Onsager's bound for 40 line charges in a round harmonic trap

40 classical line charges (or point vortices) move in a plane: 10 of kind A (charge q = 1, stiffness s = 1), 15 of kind B (charge q = 1, stiffness s = 2) and 15 of kind C (charge q = 3, stiffness s = 3). A pair at distance r has the energy −qq′ ln r, and the trap gives each particle qsρ²/2, where ρ is its distance from the centre. Enclose the lowest energy E₀.

Bounds are rounded outwards (lower ones down, upper ones up). Percentage gaps come from the printed bounds.

Onsager's idea is to smear each charge over a disc of radius a. By Newton's theorem that can only lower the repulsions, and it adds the self-energy q²(1/8 − ½ ln a). The result is a charged fluid, whose energy is convex in its density, so it can't lie below the fluid's equilibrium.

The fluid. A layer that encloses the charge y balances at ρ² = y/s, and adds (y/2)(1 − ln(y/s)) per unit charge, whose integral is y²(3/8 − ¼ ln(y/s)). Stiffer kinds lie inside, with empty gaps between them.
kind | y | ρ | energy
C | 0 to 45 | 0 to 3.873 | −611.575
B | 45 to 60 | 4.743 to 5.477 | −894.236
A | 60 to 70 | 7.746 to 8.367 | −1031.997
The total is −2537.808.

Smearing also raises a particle's trap energy by (1/4)qsa². The two costs are least at a² = q/s, when the disc has the fluid's density, and then total q²(3/8 − ½ ln a). The table uses the unrounded a.
kind | a | cost each | cost in all
A | 1 | 0.375 | 3.750
B | 0.7071 | 0.54829 | 8.224
C | 1 | 3.375 | 50.625
Subtracting 62.599 gives E₀ ≥ −2600.41.

The best of 300 numerical descents gives −2600.41 ≤ E₀ ≤ −2594.82. Its particles lie at these ρ:
kind | fluid | crystal | 2a | median distance to the nearest particle of any kind
A | 7.75–8.37 | 10 at 8.03 | 2.00 | 3.02
B | 4.74–5.48 | 15 at 5.08–5.11 | 1.41 | 2.02
C | 0.00–3.87 | 4 at 1.23–1.24, 11 at 2.88–3.10 | 2.00 | 1.66

Overlapping discs account for 3.6% of the gap (uncertified, from unrounded values): 23 CC pairs within 2.00, the closest at 1.64. The rest is the smeared crystal's energy above the fluid's. Relative to Σq² = 160, the gap is 3.5%. Other shapes, each at its best size, do no better:
smearing | lower bound | gap
hollow rings | −2608.2 | 8.4%
Gaussian clouds | −2603.50 | 5.4%
discs of one radius, 0.956 | −2601.40 | 4.1%